Choosing moments to bound the energy of a seven-site cluster with 13 bonds in the Hubbard model

The seven sites have one orbital each, and the 13 bonds are 1–2–3–4–5–6, 1–6, 1–7, 2–5, 2–6, 3–6, 3–7, 4–7 and 5–7. The Hamiltonian is H = −t Σ hᵢⱼ + U Σ nᵢ↑nᵢ↓, where hᵢⱼ = Σσ (c†ᵢσ cⱼσ + h.c.) hops along a bond. Here t = −1 and U = 4, so energies are in units of |t|.

E₀ is the lowest energy of this finite lattice model with nine electrons. Which of nine families of constraints raise a lower bound on it most cheaply?

Bounds are rounded outwards (lower ones down, upper ones up), and in the table of candidates, shares between 1.5% and 2% are rounded down. Unless stated otherwise, gaps and percentages come from the printed numbers.

The one-electron levels are −2.789, −1.286, −1, 0, 0.125, 1.191 and 3.759, so nine free electrons leave an open shell, with one in the orbital at 0.125, at a total of −10.03. With the interaction, the best determinant found gives E₀ ≤ 0.968, and a Lanczos vector of spin 1/2 over 735 determinants gives E₀ ≤ 0.273. Their difference, 0.695, serves as the correlation energy.

A ground state chosen with total Sᶻ = ½ makes the matrix ⟨A†B⟩ positive semidefinite for A, B in any list of operators, and has ⟨A†(Σnᵢ − 9)⟩ = ⟨A†(Sᶻ − ½)⟩ = 0, so the least ⟨H⟩ under these conditions is a lower bound. The first list has 1, cᵢσ, nᵢ, nᵢ↑nᵢ↓, cᵢ↑cᵢ↓, the spins Sᵢ and their adjoints. Averaging over the four permutations of the sites that preserve H leaves 165 unknown moments, and the bound is −2.026. No state has the optimal moments found. They make site 4 empty, single and double with probabilities p₀ = 0.000, p₁ = 0.871 and p₂ = 0.129, for which Cauchy–Schwarz limits √(⟨h₃₄⟩² + ⟨h₄₅⟩² + ⟨h₄₇⟩²) to √(8p₁)(√p₀ + √p₂) = 0.95, yet they have √(0.877² + 0.877² + 1.310²) = 1.80.

At site 1 the equations of motion are
  [c₁↑, H] = c₂↑ + c₆↑ + c₇↑ + 4n₁↓c₁↑,
  [n₁↓c₁↑, H] = 4n₁↓c₁↑ + (n₁↓c₂↑ − S⁻₁c₂↓ + c†₂↓c₁↑c₁↓) + (n₁↓c₆↑ − S⁻₁c₆↓ + c†₆↓c₁↑c₁↓) + (n₁↓c₇↑ − S⁻₁c₇↓ + c†₇↓c₁↑c₁↓).
They suggest some of these nine candidates, each taken together with adjoints, spin-rotated images and i ↔ j:
- Hubbard operators: nᵢ↓cᵢ↑ on the 7 sites
- bond hops: c†ᵢσ cⱼσ′ on the 13 bonds
- spin-dressed electrons: Sᶻᵢcⱼ↑ + S⁻ᵢcⱼ↓ on the 13 bonds
- charge-dressed electrons: nᵢcⱼ↑ on the 13 bonds
- exchange operators: Sᵢ·Sⱼ on the 13 bonds
- spin-dressed Hubbard operators: Sᶻᵢ(nⱼ↓ − ½)cⱼ↑ + S⁻ᵢ(nⱼ↑ − ½)cⱼ↓ on the 13 bonds
- distant charge dressings: nᵢcₖ↑ on the 8 pairs i, k two bonds apart
- distant pairs: cᵢσ cₖσ′ on the 8 pairs i, k two bonds apart
- two-site density matrices: ρ ⪰ 0 on the 13 bonds

Each round tries every candidate left. The table gives the share of the remaining gap that it closes, and in brackets the moments that it adds. Of those that close at least 2% and a third of the round's largest share, the best per added moment is kept. A row ends when its family is kept. We stop after six rounds. Figures for sets whose bounds aren't printed use unrounded values.

candidate | round 1 | round 2 | round 3 | round 4 | round 5 | round 6
Hubbard operators | 70% (68)
bond hops | 48% (444) | 6% (418) | 8% (316) | 5% (254) | 3% (204) | 6% (204)
spin-dressed electrons | 0% (364) | 63% (412)
charge-dressed electrons | 17% (330) | 25% (366) | 28% (571)
exchange operators | 0% (105) | 0% (105) | <0.1% (91) | <0.1% (76) | 0% (71) | <0.1% (55)
spin-dressed Hubbard operators | <0.1% (415) | 16% (412) | 25% (569) | 18% (825) | 16% (953)
distant charge dressings | 0.3% (181) | 20% (215) | 10% (434) | 17% (331)
distant pairs | 0.5% (121) | <0.1% (103) | 3% (103) | 1.7% (103) | 1% (89) | 2% (89)
two-site density matrices | 38% (40) | 8% (0) | 9% (0) | 1% (0) | 0.4% (0) | 5% (0)

round | added | moments | largest block | seconds for the kept set | E₀ ≥ | gap/correlation energy
1 | Hubbard operators | 233 | 14 | 0.09 | −0.417 | 99%
2 | spin-dressed electrons | 645 | 23 | 0.5 | 0.017 | 37%
3 | charge-dressed electrons | 1216 | 36 | 1.3 | 0.088 | 27%
4 | distant charge dressings | 1547 | 40 | 4.2 | 0.119 | 22%
5 | spin-dressed Hubbard operators | 2500 | 53 | 14 | 0.143 | 19%
6 | two-site density matrices | 2500 | 53 | 14 | 0.150 | 18%

The spin-dressed electrons work together with the Hubbard operators: they raise the bound by under 0.001 in round 1, but by 0.434 in round 2. Once the Hubbard operators are in, the gain from bond hops falls from 1.100 to 0.040. Leaving one family out of the final set multiplies its gap by 4.6 (Hubbard operators), 2.9 (spin-dressed electrons), 1.27 (charge-dressed electrons), 1.17 (distant charge dressings), 1.25 (spin-dressed Hubbard operators) and 1.06 (two-site density matrices).

Here are some uncertified moments of the optima found, beside the symmetry-averaged trial state's. Spin correlations are left out where the energy needn't fix them yet.

moment | round 1 | round 2 | round 6 | trial state
⟨n₁⟩ | 1.208 | 1.254 | 1.299 | 1.431
⟨n₂⟩ | 1.383 | 1.343 | 1.337 | 1.352
⟨n₃⟩ | 1.212 | 1.272 | 1.255 | 1.164
⟨n₄⟩ | 1.329 | 1.263 | 1.254 | 1.250
⟨n₇⟩ | 1.274 | 1.253 | 1.263 | 1.288
⟨n₁↑n₁↓⟩ | 0.229 | 0.285 | 0.331 | 0.459
⟨n₂↑n₂↓⟩ | 0.412 | 0.388 | 0.386 | 0.400
⟨n₃↑n₃↓⟩ | 0.237 | 0.307 | 0.294 | 0.218
⟨n₄↑n₄↓⟩ | 0.356 | 0.316 | 0.314 | 0.315
⟨n₇↑n₇↓⟩ | 0.300 | 0.298 | 0.312 | 0.337
⟨h₁₂⟩ | −0.739 | −0.826 | −0.894 | −1.086
⟨h₁₇⟩ | −0.548 | −0.328 | −0.225 | 0.026
⟨h₂₃⟩ | −0.539 | −0.500 | −0.465 | −0.373
⟨h₂₆⟩ | −1.179 | −1.201 | −1.206 | −1.197
⟨h₃₄⟩ | −0.788 | −0.778 | −0.771 | −0.738
⟨S₁·S₂⟩ | – | −0.119 | −0.128 | −0.167
⟨S₁·S₇⟩ | – | −0.044 | −0.023 | −0.023
⟨S₂·S₃⟩ | – | −0.055 | −0.040 | −0.027
⟨S₂·S₆⟩ | – | −0.222 | −0.224 | −0.208

The mean occupations per one-electron orbital, each rounded on its own, are:

level | round 1 | round 2 | round 6 | trial state
−2.789 | 1.999 | 1.988 | 1.984 | 1.968
−1.286 | 1.982 | 1.933 | 1.925 | 1.926
−1.000 | 1.972 | 1.944 | 1.940 | 1.950
0.000 | 1.237 | 1.364 | 1.296 | 1.000
0.125 | 1.252 | 1.387 | 1.510 | 1.875
1.191 | 0.510 | 0.303 | 0.255 | 0.191
3.759 | 0.048 | 0.082 | 0.090 | 0.091

With the multipliers checked in interval arithmetic, the families kept give 0.150 ≤ E₀ ≤ 0.273. For other values of U, here is the bracket with the first list and Hubbard operators, and the share of it that one more family closes.

U | −8 | −2 | 1 | 2 | 8 | 16
E₀ ≤ | −37.193 | −16.098 | −7.227 | −4.585 | 9.245 | 26.058
E₀ ≥ | −38.834 | −16.457 | −7.329 | −4.907 | 8.119 | 24.637
bond hops | 2% | 18% | 25% | 12% | 3% | 3%
spin-dressed electrons | 12% | 25% | 65% | 59% | 62% | 59%
charge-dressed electrons | 31% | 46% | 41% | 28% | 23% | 25%
exchange operators | 0% | 0% | 0% | 0% | 0% | 0%
spin-dressed Hubbard operators | 5% | 8% | 18% | 14% | 20% | 31%
distant charge dressings | 22% | 33% | 29% | 22% | 16% | 12%
distant pairs | 0% | 0% | 0% | 0% | 0% | 0%
two-site density matrices | 17% | 18% | 8% | 7% | 11% | 16%